Delsarte–Yudin bounds for 156 particles on the sphere S⁴ with the logarithmic repulsion −ln r

N = 156 classical particles lie on the unit sphere in ℝ⁵, and r is the chord between two. The energy E sums −ln r over all 12090 pairs, and E₀ is its minimum.

Bounds are rounded outwards (lower ones down, upper ones up). Gaps come from the printed bounds, and shares of the gap are rounded so that they add up.

With t = x·y = 1 − r²/2, a pair has f(t) = −½ ln(2 − 2t). The zonal polynomials of S⁴ are P₁ = t, P₂ = (5t² − 1)/4, P₃ = (7t³ − 3t)/4, P₄ = (21t⁴ − 14t² + 1)/8, P₅ = (33t⁵ − 30t³ + 5t)/8, P₆ = (429t⁶ − 495t⁴ + 135t² − 5)/64, P₇ = (715t⁷ − 1001t⁵ + 385t³ − 35t)/64, … By the addition theorem, each structure factor S_k = 1 + (1/78) Σ_pairs P_k(t) is a sum of squares. For h = Σ c_k P_k,
E = 12168 c₀ − 78 h(1) + Σ_pairs (f − h) + 78 Σ_(k≥1) c_k S_k,
so E₀ ≥ 12168 c₀ − 78 h(1) if h ≤ f and c₁, c₂, … ≥ 0.

Where should h touch f? The uniform moments are ⟨t^j⟩ = 0, 1/5, 0, 3/35, 0, 1/21, 0, 1/33, 0, … If S₁ to S_m vanished, a particle's 155 partners would have Σ t^j = 156⟨t^j⟩ − 1 = −1, 151/5, −1, 433/35, −1, 45/7, −1, 41/11, −1, … up to j = m. Rule m, the Gauss or Radau quadrature for these sums, puts w partners at each root t of a polynomial. As f's derivatives are nonnegative, its Hermite interpolant there is an h ≤ f. Each has c_k ≥ 0, and proves E₀ ≥ 78 Σ w f. The last column is the rule's own 1 + Σ w P_(m+1)(t), which no real configuration can make negative. All entries are calculated from the unrounded t and w.
m | polynomial | t (w) | f(t) | lower bound | S_(m+1)
1 | 155t + 1 | −0.006 (155) | −0.3498 | −4229 | −38
2 | (t + 1)(385t − 73) | −1 (25.55), 0.190 (129.45) | −0.6931, −0.2415 | −3820 | −41
3 | 375t² + 10t − 73 | −0.455 (76.29), 0.428 (78.71) | −0.5340, −0.06720 | −3591 | −17
4 | (t + 1)(511t² − 126t − 73) | −1 (7.52), −0.274 (88.4), 0.521 (59.08) | −0.6931, −0.4678, 0.02130 | −3534.0 | −18
5 | 476t³ + 35t² − 194t − 5 | −0.664 (34.71), −0.026 (81.13), 0.616 (39.16) | −0.6011, −0.3593, 0.1319 | −3498.0 | −8.9
6 | (t + 1)(1323t³ − 301t² − 441t + 43) | −1 (2.9), −0.525 (48.14), 0.094 (73.12), 0.659 (30.84) | −0.6931, −0.5576, −0.2972, 0.1909 | −3486.89 | −8.6
7 | 1113t⁴ + 210t³ − 672t² − 70t + 43 | −0.779 (16.45), −0.325 (55.06), 0.220 (59.61), 0.695 (23.88) | −0.6345, −0.4873, −0.2225, 0.2473 | −3480.64 | −3.8
8 | (t + 1)(1419t⁴ − 96t³ − 774t² + 32t + 43) | −1 (1.21), −0.684 (24.42), −0.229 (55.21), 0.273 (52.72), 0.708 (21.45) | −0.6931, −0.6071, −0.4499, −0.1872, 0.2686 | −3479.15 | −1.6
9 | 1683t⁵ + 1155t⁴ − 1110t³ − 630t² + 115t + 35 | −0.892 (4.65), −0.609 (26.82), −0.186 (52.75), 0.290 (49.94), 0.711 (20.85) | −0.6653, −0.5845, −0.4318, −0.1755, 0.2737 | −3478.898 | 4.5
At m = 10, the rule has a root outside (−1, 1). Rule 9 has S₁₁ = 5.7, S₁₂ = −3.3, S₁₃ = −1.8, S₁₄ = 2.6, S₁₅ = 0.84.

For an explicit h of degree 7, round the nodes to −0.8, −0.8, −0.3, −0.3, 0.2, 0.2, 0.7, 0.7 (doubled where h is tangent). Calculated unrounded and shown to 6 decimals, f's divided differences are
order 0: −0.640467, −0.640467, −0.477756, −0.477756, −0.235002, −0.235002, 0.255413, 0.255413
order 1: 0.277778, 0.325422, 0.384615, 0.485508, 0.625, 0.980829, 1.666667
order 2: 0.095289, 0.118386, 0.201785, 0.278984, 0.711659, 1.371675
order 3: 0.046193, 0.083399, 0.154399, 0.432674, 1.320033
order 4: 0.037205, 0.071, 0.278275, 0.887359
order 5: 0.033795, 0.138183, 0.609083
order 6: 0.069592, 0.313933
order 7: 0.162894
h = −0.640467 + 0.277778(t + 0.8) + 0.095289(t + 0.8)² + 0.046193(t + 0.8)²(t + 0.3) + 0.037205(t + 0.8)²(t + 0.3)² + 0.033795(t + 0.8)²(t + 0.3)²(t − 0.2) + 0.069592(t + 0.8)²(t + 0.3)²(t − 0.2)² + 0.162894(t + 0.8)²(t + 0.3)²(t − 0.2)²(t − 0.7)
= −0.346739 + 0.50046t + 0.255863t² + 0.158946t³ + 0.057253t⁴ + 0.092275t⁵ + 0.248776t⁶ + 0.162894t⁷
= −0.278813 + 0.615231 P₁ + 0.32569 P₂ + 0.207108 P₃ + 0.131163 P₄ + 0.077655 P₅ + 0.037113 P₆ + 0.014581 P₇.
Here f − h = (t + 0.8)²(t + 0.3)²(t − 0.2)²(t − 0.7)² f⁽⁸⁾(ξ)/40320 ≥ 0, h(1) = 1.129728 and E₀ ≥ −3480.8.

Rule 9 violates S₁₂ ≥ 0. Linear programs go further, with h ≤ f proved in interval arithmetic.
degree | k > 9 held at S_k ≈ 0 | nearest shells t (w) with w ≥ 0.01, uncertified | lower bound | next S_k ≤ −0.002 (k ≤ 28) | seconds
12 | 12 | −0.167 (50), 0.294 (49.05), 0.711 (20.74) | −3478.866 | S₁₃ = −4.1 | 0.2
13 | 12, 13 | −0.062 (32.15), 0.308 (45.39), 0.713 (20.46) | −3478.800 | S₁₄ = −1.9 | 0.1
14 | 12, 13, 14 | 0.015 (25.9), 0.319 (42.03), 0.713 (20.3) | −3478.769 | S₁₅ = −1.0 | 0.1
15 | 12, 13, 14, 15 | 0.059 (23.98), 0.325 (39.72), 0.713 (20.23) | −3478.757 | S₁₉ = −0.63 | 0.2
28 | 12, 13, 14, 15, 19 | 0.074 (22.73), 0.327 (39.05), 0.714 (20.21) | −3478.756 | – | 0.2

The best of 135 numerical descents has, numerically, 156 inequivalent sites, with t from −1 to 0.778. Its verified energy gives −3478.756 ≤ E₀ ≤ −3477.975. Random positions average −3342.6, so the correlation energy (the amount that the upper bound saves) is 135.4. Relative to the correlation energy, the gap is 555% at degree 1, 253% at 2, 83% at 3, 41% at 4, 15% at 5, 6.6% at 6, 2.0% at 7, 0.87% at 8, 0.68% at 9, 0.66% at 12, 0.61% at 13, 0.59% at 14, 0.58% at 15 and 0.58% at 28.

Of the remaining gap of 0.781, Σ (f − h) supplies 31.4% (all shares are uncertified, and from unrounded values). Here the trial's pairs are assigned to the relaxed optimum's nearest shell in t:
r | partners, relaxed | partners, trial | share of gap
0.757 | 20.2 | 20.87 | 28.2%
1.160 | 39.1 | 39.13 | 2.9%
1.361 | 22.7 | 24.58 | 0.1%
1.560 | 29.4 | 20.35 | under 0.1%
1.634 | 18.9 | 27.31 | under 0.1%
1.794 | 10.6 | 5.28 | under 0.1%
1.864 | 12.9 | 16.49 | under 0.1%
1.993 | 1.15 | 1 | 0.2%
The S_k supply 68.6%, with 4.5% from those that the next table leaves out. Forbidding P_k at degree 28 adds the last column to the relative gap. A 0 means zero within the solvers' tolerance.
k | c_k | relaxed S_k | trial S_k | share of gap | loss
1 | 0.618 | 0 | 0 | 0% | 2400%
2 | 0.332 | 0 | 7.2×10⁻⁶ | under 0.1% | 458%
6 | 0.0541 | 0 | 0.012 | 6.2% | 12%
7 | 0.0274 | 0 | 0.0017 | 0.5% | 4.8%
8 | 0.0109 | 0 | 0.45 | 49.4% | 0.80%
9 | 0.00266 | 0 | 0.030 | 0.8% | 0.067%
10 | 0 | 6.1 | 5.8 | 0% | 0
11 | 0 | 1.2 | 0.017 | 0% | 0
12 | 0.000709 | 0 | 1.0 | 7.2% | 0.069%

No slack term can exceed the gap, so a ground state has every r ≥ 0.14 (by interval bounds on the last f − h; the trial's least is 0.667) and S₁ ≤ 0.781/(78c₁) ≤ 0.017, or |Σx| ≤ 1.7.